Choosing N-representability conditions beyond P, Q and G: 10 electrons in 8 orbitals of the molecule N=C(N)OO with its H6–N1–C–O4 dihedral at 135°

The molecule CH₄N₂O₂ (SMILES N=C(N)OO, with its heavy atoms numbered from the left), turned about its N1–C bond so that the dihedral H6–N1–C–O4 is 135° (from 179°). Bond lengths in Å: N1–C 1.27; N1–H6, N3–H8 1.01. We keep 10 electrons in 8 localized RHF/6-31G orbitals, and freeze the other 30. Filled in the mean field: 1 = σ(N3–H8), 2 = σ(N1–H6), 3 = sp(N1), 4 = p(N3), 5 = π(N1–C). Empty: 6 = π*(N1–C), 7 = σ*(N3–H8), 8 = σ*(N1–H6).

H = Σ h_pq E_pq + ½ Σ (pq|rs)(E_pq E_rs − δ_qr E_ps), where E_pq = a_p†a_q + b_p†b_q, and a and b annihilate up and down electrons. Our bounds are for this finite model, defined by these rounded integrals, with h_pq = h_qp, (pq|rs) = (qp|rs) = (rs|pq) and all others zero. Repulsion integrals under 12 were replaced by their mean field. All energies are in millihartree.
h11 = −3916, h22 = −4317, h33 = −4009, h44 = −3496, h55 = −3914, h66 = −3273, h77 = −2771, h88 = −3200, h12 = −4, h13 = 11, h14 = 57, h15 = −11, h16 = −19, h17 = −318, h23 = −165, h24 = 3, h25 = −86, h26 = 120, h28 = −515, h34 = −12, h35 = −41, h36 = −51, h38 = −64, h45 = −7, h46 = −5, h47 = 26, h56 = −317, h58 = −50, h67 = 30, h68 = 18, h78 = −15
(11|11) = 766, (11|22) = 206, (11|33) = 189, (11|44) = 535, (11|55) = 225, (11|66) = 299, (11|77) = 681, (11|88) = 196, (22|22) = 730, (22|33) = 503, (22|44) = 218, (22|55) = 494, (22|66) = 376, (22|77) = 198, (22|88) = 667, (33|33) = 711, (33|44) = 206, (33|55) = 518, (33|66) = 394, (33|77) = 181, (33|88) = 478, (44|44) = 621, (44|55) = 248, (44|66) = 351, (44|77) = 487, (44|88) = 205, (55|55) = 553, (55|66) = 445, (55|77) = 214, (55|88) = 459, (66|66) = 508, (66|77) = 278, (66|88) = 345, (77|77) = 672, (77|88) = 189, (88|88) = 670
(14|14) = 45, (17|17) = 169, (23|23) = 32, (25|25) = 39, (26|26) = 25, (28|28) = 167, (35|35) = 45, (36|36) = 23, (38|38) = 27, (46|46) = 55, (47|47) = 23, (56|56) = 108, (58|58) = 21
(11|16) = 19, (11|17) = 56, (11|26) = 12, (11|46) = 91, (11|47) = −13, (11|56) = −36, (22|23) = 29, (22|24) = 18, (22|25) = 33, (22|26) = −59, (22|28) = 47, (22|38) = 32, (22|45) = −13, (22|46) = −41, (22|56) = 100, (22|58) = 14, (22|68) = −18, (33|23) = 30, (33|26) = −36, (33|28) = 133, (33|36) = 21, (33|45) = −18, (33|46) = −47, (33|56) = 120, (33|68) = −23, (44|14) = −22, (44|17) = 129, (44|26) = 15, (44|28) = 12, (44|46) = 99, (44|56) = −53, (55|17) = 16, (55|25) = 14, (55|26) = −12, (55|28) = 113, (55|35) = 12, (55|36) = 15, (55|46) = −54, (55|56) = 83, (55|58) = 22, (66|17) = 48, (66|25) = −18, (66|28) = 75, (66|45) = 18, (66|46) = −46, (66|56) = −37, (77|16) = 16, (77|46) = 80, (77|56) = −31, (88|23) = 21, (88|24) = 16, (88|25) = 34, (88|26) = −51, (88|38) = 28, (88|45) = −13, (88|46) = −36, (88|56) = 98, (88|58) = 12, (88|68) = −12
(14|16) = 16, (14|47) = 26, (17|46) = 35, (17|56) = −14, (23|38) = 25, (23|56) = 16, (25|35) = 15, (25|36) = 13, (25|56) = 20, (25|58) = 22, (25|68) = 12, (26|35) = 12, (26|56) = −25, (26|68) = 13, (28|46) = −14, (28|56) = 44, (28|58) = 18, (28|68) = −18, (35|36) = 28, (36|56) = 19, (45|56) = −24, (56|58) = 12

How cheaply can we bound the energy E of the lowest singlet to within 0.2? The variational 2-RDM (two-electron reduced density matrix) lower bound, or bootstrap, is a semidefinite program. Its unknowns are the one- and two-body moments (expectation values), and it minimizes ⟨H⟩ under conditions that the true state meets. The moments that it finds, the minimizer, need not be those of any state. They can be taken real, and averaged over spin rotations. We start with the sum rules ⟨N⟩ = 10, ⟨E_pq N⟩ = 10⟨E_pq⟩ and ⟨S²⟩ = 0, and with ⟨O†O⟩ ≥ 0 for every O that removes two electrons (the P condition), adds two (Q) or moves one (G). At each step we try further conditions, going on to larger ones, up to a limit, if none gains much. We shortlist them by their results, and from that list keep the cheapest that meets the target, or else the cheapest that gains at least two thirds as much as the best.

For orbital 1, say, α1 = a1†a1, β1 = b1†b1, α1′ = 1 − α1, n1 = E11, m1 = 2 − n1, S1 is its spin, and z1, s1 and d1 project on zero, single and double occupation. A configuration lists the number of electrons in each orbital. The upper bound comes from a trial state, here the lowest singlet eigenvector, at −22933.184. Its main configurations, with their weights rounded down, are 22222000 95.9%, 22220200 1.4%, 20222002 0.70%, 02222020 0.69%, 21221101 0.21%, 22221100 0.20%. Numbers are computed in floating point unless they are called proved. Proved bounds are rounded outwards. Unproved energies and gains can be off by 1 in their last digit, as we round them so that they add up. Working uses the printed numbers, an expectation value given without working uses the unrounded moments, and a 0 may be a small number rounded.

Step 1. P, Q and G give −22936.529, which leaves a gap of 3.345. We show a few of the moments, rounded, in units of 10⁻⁴. We mostly pick ones that differ a lot from the trial state's, or that a test below depends on.
moment | meaning | trial state | minimizer
m1m5 | holes in σ(N3–H8) times holes in π(N1–C) | 10 | 133
m1n7 | holes in σ(N3–H8) times electrons in σ*(N3–H8) | 307 | 322
m2n8 | holes in σ(N1–H6) times electrons in σ*(N1–H6) | 326 | 356
m5n8 | holes in π(N1–C) times electrons in σ*(N1–H6) | 55 | 148
n6n8 | electrons in π*(N1–C) times electrons in σ*(N1–H6) | 40 | 187
E64² | a pair from p(N3) to π*(N1–C) | −810 | −1054
E82² | a pair from σ(N1–H6) to σ*(N1–H6) | −1699 | −1752
Against the trial state, the minimizer changes the terms of H that move no electrons by +4.02. Among the others, it saves most on moving a pair from p(N3) to π*(N1–C) (−1.35), then a pair from σ(N1–H6) to σ*(N1–H6) (−0.89), then a pair from p(N3) to σ*(N3–H8) (−0.77).
With K = n6 + n7 + n8 electrons excited, ⟨K(K − 1)⟩/⟨K⟩ would be 1 for double excitations alone. It is 1.02 in the trial state and 1.85 in the minimizer, whose excitations come in larger bunches.

Erdahl's T1 condition is ⟨O†O + OO†⟩ ≥ 0 for any sum O of products of three annihilators. The three-body terms cancel. T2 is like T1, but for products of a creator followed by two annihilators. The negative eigenvalues of the whole T1 matrix, over spin orbitals, add up to −631 in those units, with most weight on products of the orbitals 258 (20%), 147 (8%), 167 (7%) and 128 (6%). Those of T2 add up to −4284, led by 6†28 (4%), 5†17 (3%), 2†26 (2%) and 6†58 (2%).

To find the numbered tests, we scan thousands of simple inequalities at the minimizer, and pick a few that it breaks, favouring short ones with a large estimated gain.

(1) This tests the spins and occupations of σ(N3–H8), π(N1–C) and σ*(N3–H8) with the T2 operators u = b5†a1b7 and v = b5†b1a7, writing (u,v) for ⟨u†v + vu†⟩.
(u,u) = ⟨α1β5′β7 + α1′β5β7′⟩ = ⟨½ m1 − ¼ m1m5 − ¼ m1n7 + ¼ m5n7 + ⅓ S1·S5 − ⅓ S1·S7 − ⅓ S5·S7⟩ = ½(171) − ¼(133) − ¼(322) + ¼(81) + ⅓(−2) − ⅓(−16) − ⅓(−5) ≈ −1.7, which is already impossible
(v,v) = ⟨β1β5′α7 + β1′β5α7′⟩ = ⟨½ m1 − ¼ m1m5 − ¼ m1n7 + ¼ m5n7 − ⅓ S1·S5 − ⅓ S1·S7 + ⅓ S5·S7⟩ = ½(171) − ¼(133) − ¼(322) + ¼(81) − ⅓(−2) − ⅓(−16) + ⅓(−5) ≈ −3.7, which is already impossible
(u,v) = ⟨−a1†b7†b1a7⟩ = ⟨⅔ S1·S7⟩ = ⅔(−16) ≈ −10.7
For O = u + v, (O,O) = −1.7 + (−3.7) + 2(−10.7) = −26.8, which is impossible. The trial state gives 0.4.

(2) An odd number of electrons in σ(N1–H6), sp(N1), π(N1–C) and σ*(N1–H6) leaves a net spin. With Y = m2 + m3 + m5 − n8 − 1 and T = S2 + S3 + S5 + S8, Y + 2Tz is odd, so its square is at least 1, and averaging over rotations gives 3Y² + 4T² ≥ 3.
⟨Y²⟩ = ⟨1 − m2 − m3 − m5 + 3 n8 + 2 z2 + 2 z3 + 2 z5 + 2 d8 + 2 m2m3 + 2 m2m5 − 2 m2n8 + 2 m3m5 − 2 m3n8 − 2 m5n8⟩ = 10000 − 202 − 20 − 401 + 3(215) + 2(83) + 2(8) + 2(164) + 2(90) + 2(8) + 2(61) − 2(356) + 2(6) − 2(21) − 2(148) = 9812
⟨T²⟩ = ⟨¾ s2 + ¾ s3 + ¾ s5 + ¾ s8 + 2 S2·S3 + 2 S2·S5 + 2 S2·S8 + 2 S3·S5 + 2 S3·S8 + 2 S5·S8⟩ = ¾(36) + ¾(5) + ¾(72) + ¾(35) + 2(−1) + 2(−19) + 2(−19) + 2(−4) + 2(0) + 2(9) = 43
⟨3Y² + 4T² − 3⟩ = 3(9812) + 4(43) − 30000 = −392, which is impossible. The trial state gives 1.8.

T2′ extends T2 by letting each of its two squares add its own single annihilators, on any of the same orbitals, to O. Braces limit O to some orbitals. Three sets in braces give the orbitals for each of O's three factors. Doublet or quartet limits O to that spin. The Brillouin conditions are ⟨[H, E_pq]⟩ = 0, which holds in any eigenstate.
A condition's cost is its number of Lagrange multipliers: one for an equation or inequality, and r(r + 1)/2 for each spin block with r rows, which makes 6304 for P, Q and G. Its least eigenvalue is that of its matrix at the current minimizer, in the moments' units, with a row for each distinct product of operators. Its gain is the rise in the bound when we add it and solve again.
To search for good orbitals for a type of condition, we estimate the gains of many choices, solve with up to three of the most promising, and list the best. Other candidates may just take the orbitals of a numbered test. In all we solve with 14 conditions, and list 9.
condition | cost | least eigenvalue | gain
(2) alone | 1 | – | 0.362
(1) with any coefficients | 3 | −13 | 0.169
Brillouin conditions | 28 | – | 0.000
(1) for every choice of orbitals | 168 | – | 0.170
T1 on {2,3,5,8} | 220 | −21 | 0.465
quartet T2 on {2,3,5,6}†{2,6,8}{5,6,8} | 300 | −22 | 0.559
T2 on {2,5,6}†{2,5}{2,5,8} | 345 | −20 | 0.292
T2′ on {2,6,8} | 606 | −26 | 0.355
T1 on {2,8}{4,5,6,8}{2,3,4,5,6} | 1264 | −24 | 0.703
Nothing comes from the Brillouin conditions, since P, Q and G are the same in any orbitals, so that no rotation of the minimizer can lower its energy. We keep quartet T2 on {2,3,5,6}†{2,6,8}{5,6,8}, and the gap falls to 2.786.

Step 2. The unit is now 10⁻⁵.
moment | meaning | trial state | minimizer
m1n7 | holes in σ(N3–H8) times electrons in σ*(N3–H8) | 3067 | 3217
m2n7 | holes in σ(N1–H6) times electrons in σ*(N3–H8) | 33 | 1225
m4n7 | holes in p(N3) times electrons in σ*(N3–H8) | 231 | 921
n6n7 | electrons in π*(N1–C) times electrons in σ*(N3–H8) | 266 | 1736
E64² | a pair from p(N3) to π*(N1–C) | −8095 | −11136
⟨K(K − 1)⟩/⟨K⟩ is 1.77, against 1.02 in the trial state.

The negative eigenvalues of T1 add up to −5474, led by 147 (14%), 258 (10%), 128 (7%) and 268 (6%). Those of T2 add up to −35896, led by 6†17 (2%), 1†56 (2%), 5†17 (2%) and 2†46 (2%).

(3) X = m1 + m4 − n7, or 4 less the electrons in σ(N3–H8), p(N3) and σ*(N3–H8), takes integer values, so X² ≥ X.
⟨X⟩ = ⟨m1 + m4 − n7⟩ = 1719 + 990 − 1903 = 806
⟨X²⟩ = ⟨m1 + m4 + n7 + 2 z1 + 2 z4 + 2 d7 + 2 m1m4 − 2 m1n7 − 2 m4n7⟩ = 1719 + 990 + 1903 + 2(744) + 2(413) + 2(821) + 2(222) − 2(3217) − 2(921) = 736
⟨½X(X − 1)⟩ = ½(736) − ½(806) = −35, which is impossible. The trial state gives 177.

(4) An odd number of electrons in σ(N3–H8), p(N3) and σ*(N3–H8) leaves a net spin. With Y = m1 + m4 − n7 − 1 and T = S1 − S4 + S7, Y + 2Tz is odd, so 3Y² + 4T² ≥ 3.
⟨Y²⟩ = ⟨1 − m1 − m4 + 3 n7 + 2 z1 + 2 z4 + 2 d7 + 2 m1m4 − 2 m1n7 − 2 m4n7⟩ = 100000 − 1719 − 990 + 3(1903) + 2(744) + 2(413) + 2(821) + 2(222) − 2(3217) − 2(921) = 99124
⟨T²⟩ = ⟨¾ s1 + ¾ s4 + ¾ s7 − 2 S1·S4 + 2 S1·S7 − 2 S4·S7⟩ = ¾(231) + ¾(164) + ¾(261) − 2(−1) + 2(−164) − 2(15) = 136
⟨3Y² + 4T² − 3⟩ = 3(99124) + 4(136) − 300000 = −2084, which is impossible. The trial state gives 52.

We can ask that a few orbitals have a positive reduced density matrix, with only the electron numbers and spins that the other orbitals can complete. Its higher moments are new unknowns, shared with any other condition on those orbitals. A density matrix has a row for each allowed state. Higher moments are chosen to make the least eigenvalue as large as possible, even where kept conditions share them.
We solve with 14 conditions, and list 10.
condition | cost | least eigenvalue | gain
(4) alone | 1 | – | 0.301
T1 on {1}{7}{1,4} | 7 | −93 | 0.402
Brillouin conditions | 28 | – | 0.009
density matrix of {1,4,7} | 105 | −5.9 | 0.494
T2 on {2,4,6}†{1,7}{4,6} | 378 | −84 | 0.152
density matrices of all pairs | 420 | −3.8 | 0.009
T1 on {1,3,4,5,7} | 875 | −97 | 0.515
density matrix of {1,4,6,7} | 902 | −7.2 | 1.373
T1 on {2,8}{4,5,6,8}{2,3,4,5,6} | 1264 | −113 | 0.310
quartet T2 on {1,2,4,6,7} | 1275 | −141 | 0.261
We keep the density matrix of {1,4,6,7}, and the gap falls to 1.413.

Step 3. The unit is now 10⁻⁴.
moment | meaning | trial state | minimizer
m1n8 | holes in σ(N3–H8) times electrons in σ*(N1–H6) | 3 | 53
n6n8 | electrons in π*(N1–C) times electrons in σ*(N1–H6) | 40 | 104
n7n8 | electrons in σ*(N3–H8) times electrons in σ*(N1–H6) | 3 | 59
E82² | a pair from σ(N1–H6) to σ*(N1–H6) | −1699 | −1725
E82E65 | electrons from σ(N1–H6) to σ*(N1–H6) and from π(N1–C) to π*(N1–C) | −909 | −958
⟨K(K − 1)⟩/⟨K⟩ is 1.32, against 1.02 in the trial state.

The negative eigenvalues of T1 add up to −315, led by 128 (9%), 567 (9%), 467 (8%) and 258 (8%). Those of T2 add up to −1662, led by 6†28 (3%), 7†28 (3%), 8†28 (3%) and 8†68 (2%).

We solve with 19 conditions, and list 10.
condition | cost | least eigenvalue | gain
density matrix of {2,6,8} | 105 | −0.55 | 0.147
quartet T2 on {2,3,5,8}†{2,6,8}{5,6,8} | 300 | −5.7 | 0.090
T1 on {2,7}{6,8}{1,5,8} | 308 | −5.7 | 0.046
T2′ on {2,6,8} | 606 | −5.3 | 0.060
T1 on {1,3,4,5,7} | 875 | −0.08 | 0.000
density matrix of {2,3,6,8} | 902 | −0.24 | 0.388
T2 on {2,5,6,8}†{2,5}{2,6,8} | 1200 | −6.0 | 0.103
T1 on {2,3,4,5,6,8} | 2695 | −12 | 0.355
T2′ on {2,5,6,8} | 2928 | −11 | 0.240
T2 on {2,3,5,6,8}†{2,6,8}{2,5,6,8} | 3315 | −8.2 | 0.235
The last addition has cut the gain of T1 on {1,3,4,5,7} from 0.515 to 0.000. We keep the density matrix of {2,3,6,8}, and the gap falls to 1.025.

Step 4.
moment | meaning | trial state | minimizer
m1n7 | holes in σ(N3–H8) times electrons in σ*(N3–H8) | 307 | 314
m2n7 | holes in σ(N1–H6) times electrons in σ*(N3–H8) | 3 | 45
n7n8 | electrons in σ*(N3–H8) times electrons in σ*(N1–H6) | 3 | 52
E65 | an electron from π(N1–C) to π*(N1–C) | −552 | −558
E82E65 | electrons from σ(N1–H6) to σ*(N1–H6) and from π(N1–C) to π*(N1–C) | −909 | −950
Against the trial state, the minimizer changes the terms of H that move no electrons by +2.69. Among the others, it saves most on moving two electrons from σ(N1–H6) and π(N1–C) to π*(N1–C) and σ*(N1–H6) (−0.36), then an electron from π(N1–C) to π*(N1–C) (−0.33), then a pair from σ(N1–H6) to σ*(N1–H6) (−0.32).
⟨K(K − 1)⟩/⟨K⟩ is 1.20, against 1.02 in the trial state.

The negative eigenvalues of T1 add up to −233, led by 127 (11%), 467 (10%), 567 (7%) and 468 (7%). Those of T2 add up to −1129, led by 8†17 (3%), 6†28 (3%), 2†46 (3%) and 7†28 (3%).

(5) This tests the amplitude for moving an electron from π*(N1–C) to σ*(N1–H6) with the T2 operators u = a8†a1a7, v = a6†a1a7 and w = b6†a1b7.
(u,u) = ⟨α1α7α8′ + α1′α7′α8⟩ = ⟨½ n7 − ¼ m1n7 + ¼ m1n8 − ¼ n7n8 + ⅓ S1·S7 − ⅓ S1·S8 − ⅓ S7·S8⟩ = ½(175) − ¼(314) + ¼(28) − ¼(52) + ⅓(−16) − ⅓(0) − ⅓(−1) = −2, which is already impossible
(v,v) = ⟨α1α6′α7 + α1′α6α7′⟩ = ⟨½ n7 + ¼ m1n6 − ¼ m1n7 − ¼ n6n7 − ⅓ S1·S6 + ⅓ S1·S7 − ⅓ S6·S7⟩ = ½(175) + ¼(34) − ¼(314) − ¼(37) − ⅓(0) + ⅓(−16) − ⅓(0) ≈ 2.9
(w,w) = ⟨α1β6′β7 + α1′β6β7′⟩ = ⟨½ n7 + ¼ m1n6 − ¼ m1n7 − ¼ n6n7 + ⅓ S1·S6 − ⅓ S1·S7 − ⅓ S6·S7⟩ = ½(175) + ¼(34) − ¼(314) − ¼(37) + ⅓(0) − ⅓(−16) − ⅓(0) ≈ 13.6
(u,v) = ⟨a8†a6α1′ − a8†a6α7⟩ = ⟨⅙ E86m1 − ⅙ E86n7 + ⅙ E81E16 + ⅙ E76E87⟩ = ⅙(7) − ⅙(−3) + ⅙(4) + ⅙(7) = 3.5
(u,w) = ⟨a8†b7†b6a7⟩ = ⟨⅙ E86n7 + ⅓ E76E87⟩ = ⅙(−3) + ⅓(7) ≈ 1.8
(v,w) = ⟨a6†b7†b6a7⟩ = ⟨−⅔ S6·S7⟩ = −⅔(0) = 0
For O = 6u − 3v − w, (O,O) = 36(−2) + 9(2.9) + 13.6 − 36(3.5) − 12(1.8) + 6(0) ≈ −180, which is impossible. The trial state gives 96. Mixing in 180/276 ≈ 65% of the trial state would repair it, so alone it can close at most that much of the gap.

We solve with 18 conditions, and list 12.
condition | cost | least eigenvalue | gain
(5) alone | 1 | – | 0.006
density matrices of all pairs | 420 | 0.02 | 0.000
T1 on {2,3,5,6,8} | 875 | −4.5 | 0.110
density matrix of {2,5,6,8} | 902 | −0.14 | 0.251
T2 on {1,6,7,8} | 2380 | −5.7 | 0.025
T1 on {2,3,4,5,6,8} | 2695 | −7.9 | 0.252
quartet T2 on {2,4,5,6,8}†{2,4,5,6,8}{3,4,5,6,8} | 2850 | −6.1 | 0.221
T2′ on {2,5,6,8} | 2928 | −6.3 | 0.082
T1 on {2,3,4,5,6,7,8} | 6958 | −9.3 | 0.269
T2 on {2,4,5,6,8}†{2,4,5,6}{2,4,6,8} | 7945 | −8.7 | 0.181
all of T1 | 15792 | −9.9 | 0.326
T2 on {2,4,5,6,8}†{2,3,4,5,6,8}{2,3,4,5,6,8} | 19140 | −10 | 0.371
We keep the density matrix of {2,5,6,8}, and the gap falls to 0.774.

Step 5. The unit is now 10⁻⁵.
moment | meaning | trial state | minimizer
m2n7 | holes in σ(N1–H6) times electrons in σ*(N3–H8) | 33 | 420
n7n8 | electrons in σ*(N3–H8) times electrons in σ*(N1–H6) | 33 | 465
E82² | a pair from σ(N1–H6) to σ*(N1–H6) | −16985 | −17135
E86n7 | an electron from π*(N1–C) to σ*(N1–H6), times electrons in σ*(N3–H8) | 16 | −47
E82E65 | electrons from σ(N1–H6) to σ*(N1–H6) and from π(N1–C) to π*(N1–C) | −9093 | −9565

The negative eigenvalues of T1 add up to −1941, led by 127 (13%), 467 (11%), 468 (8%) and 567 (8%). Those of T2 add up to −8600, led by 8†17 (4%), 2†46 (3%), 7†28 (3%) and 7†17 (2%).

(6) This tests the amplitude for moving an electron from π*(N1–C) to σ*(N1–H6) with the T2 operators u = b8†a1a7 and v = b6†a1a7.
(u,u) = ⟨α1α7β8′ + α1′α7′β8⟩ = ⟨½ n7 − ¼ m1n7 + ¼ m1n8 − ¼ n7n8 + ⅓ S1·S7 + ⅓ S1·S8 + ⅓ S7·S8⟩ = ½(1736) − ¼(3131) + ¼(213) − ¼(465) + ⅓(−161) + ⅓(5) + ⅓(−13) ≈ −34, which is already impossible
(v,v) = ⟨α1β6′α7 + α1′β6α7′⟩ = ⟨½ n7 + ¼ m1n6 − ¼ m1n7 − ¼ n6n7 + ⅓ S1·S6 + ⅓ S1·S7 + ⅓ S6·S7⟩ = ½(1736) + ¼(332) − ¼(3131) − ¼(355) + ⅓(−5) + ⅓(−161) + ⅓(2) ≈ 24.8
(u,v) = ⟨b8†b6α1′ − b8†b6α7⟩ = ⟨⅓ E86m1 − ⅓ E86n7 − ⅙ E81E16 − ⅙ E76E87⟩ = ⅓(74) − ⅓(−47) − ⅙(31) − ⅙(78) ≈ 22.2
For O = 2u − v, (O,O) = 4(−34) + 24.8 − 4(22.2) = −200, which is impossible. The trial state gives 93.

We solve with 8 conditions, and list 6.
condition | cost | least eigenvalue | gain
T2 on {6,8}†{1}{7} | 13 | −54 | 0.016
density matrix of {2,4,5,6} | 902 | −0.91 | 0.122
quartet T2 on {2,4,5,6,8}†{1,4,5,6,7,8}{2,4,5,6,7,8} | 5565 | −74 | 0.072
T2 on {2,4,5,6,8}†{2,5,6}{1,2,3,4,6,8} | 15730 | −56 | 0.115
all of T1 | 15792 | −90 | 0.143
T2′ on {1,2,4,5,6,7,8}†{2,6,7,8}{1,4,5,6,7,8} | 49329 | −192 | 0.325
We keep T2′ on {1,2,4,5,6,7,8}†{2,6,7,8}{1,4,5,6,7,8}, and the gap falls to 0.449.

Step 6. The unit is now 10⁻⁴.
moment | meaning | trial state | minimizer
n8 | electrons in σ*(N1–H6) | 194 | 201
m1m3 | holes in σ(N3–H8) times holes in sp(N1) | 0 | 8
m3n7 | holes in sp(N1) times electrons in σ*(N3–H8) | 0 | 9
E65 | an electron from π(N1–C) to π*(N1–C) | −552 | −551
E82E65 | electrons from σ(N1–H6) to σ*(N1–H6) and from π(N1–C) to π*(N1–C) | −909 | −944

The negative eigenvalues of T1 add up to −20, led by 568 (16%), 466 (13%), 566 (11%) and 368 (9%). Those of T2 add up to −153, led by 5†56 (5%), 3†56 (3%), 3†15 (3%) and 5†36 (3%).

We solve with 5 conditions, and list 4.
condition | cost | least eigenvalue | gain
Brillouin conditions | 28 | – | 0.009
density matrix of {1,3,5,7} | 902 | −0.02 | 0.005
T2′ on {2,3,5,6,8} | 10455 | −2.8 | 0.076
all of T1 | 15792 | −2.6 | 0.043
We keep T2′ on {2,3,5,6,8}, and the gap falls to 0.373.

Step 7.
moment | meaning | trial state | minimizer
m1m3 | holes in σ(N3–H8) times holes in sp(N1) | 0 | 8
m3n7 | holes in sp(N1) times electrons in σ*(N3–H8) | 0 | 9
n6n7 | electrons in π*(N1–C) times electrons in σ*(N3–H8) | 27 | 33
E82² | a pair from σ(N1–H6) to σ*(N1–H6) | −1699 | −1708
E82E65 | electrons from σ(N1–H6) to σ*(N1–H6) and from π(N1–C) to π*(N1–C) | −909 | −939
Against the trial state, the minimizer changes the terms of H that move no electrons by +0.96. Among the others, it saves most on moving two electrons from σ(N1–H6) and π(N1–C) to π*(N1–C) and σ*(N1–H6) (−0.26), then a pair from σ(N1–H6) to σ*(N1–H6) (−0.16), then two electrons from σ(N3–H8) and π(N1–C) to π*(N1–C) and σ*(N3–H8) (−0.11).

The negative eigenvalues of T1 add up to −20, led by 178 (12%), 466 (10%), 378 (10%) and 566 (9%). Those of T2 add up to −123, led by 5†56 (5%), 3†15 (3%), 7†17 (3%) and 5†37 (3%).

condition | cost | least eigenvalue | gain
Brillouin conditions | 28 | – | 0.008
density matrices of all pairs | 420 | 0.02 | 0.000
all of T1 | 15792 | −1.9 | 0.027
quartet T2 | 25200 | −1.2 | 0.020
We keep all of T1, and the gap falls to 0.346.

Step 8.
moment | meaning | trial state | minimizer
m1m3 | holes in σ(N3–H8) times holes in sp(N1) | 0 | 8
m3n7 | holes in sp(N1) times electrons in σ*(N3–H8) | 0 | 9
n6n7 | electrons in π*(N1–C) times electrons in σ*(N3–H8) | 27 | 33
E82² | a pair from σ(N1–H6) to σ*(N1–H6) | −1699 | −1708
E82E65 | electrons from σ(N1–H6) to σ*(N1–H6) and from π(N1–C) to π*(N1–C) | −909 | −938

The whole T1 matrix has hardly any negative part. The negative eigenvalues of T2 add up to −90, led by 5†56 (6%), 7†17 (4%), 1†17 (3%) and 3†15 (3%).

We solve with 3 conditions, and list 2.
condition | cost | least eigenvalue | gain
T1 on {1,2,3,4,5,6,7} | 6958 | 0.01 | 0.000
T2′ on {2,3,4,5,6,8} | 30201 | −2.4 | 0.154
We keep T2′ on {2,3,4,5,6,8}, and the gap falls to 0.192.

These eight additions cost 108783, and meet the target. Leaving out each addition in turn would lose 0.000, 0.029, 0.003, 0.001, 0.177, 0.000, 0.014 and 0.154. So T2′ on {2,3,5,6,8}, the costliest that the target can spare, could now be dropped, which would save 10455 and leave a gap of 0.192. For comparison, P, Q and G would leave 1.262 with all of T1 at a cost of 15792, or 0.054 with all of T2′ at a cost of 164856.

For the conditions that we kept, the Lagrange multipliers write H as a constant plus terms with nonnegative expectation values (a sum-of-squares certificate, too long to print). Rounding them and the trial state, checking in exact arithmetic and rounding the result outwards proves −22933.377 ≤ E ≤ −22933.183.
Evaluating the certificate in the trial state shows where the remaining gap is, rounded so as to add up: 0.001 in P, 0.008 in Q, 0.058 in G, 0.007 in the density matrix of {1,4,6,7}, 0.001 in the density matrix of {2,3,6,8}, 0.001 in the density matrix of {2,5,6,8}, 0.051 in T2′ on {1,2,4,5,6,7,8}†{2,6,7,8}{1,4,5,6,7,8}, 0.015 in all of T1 and 0.050 in T2′ on {2,3,4,5,6,8}. The other conditions have under 0.001 each.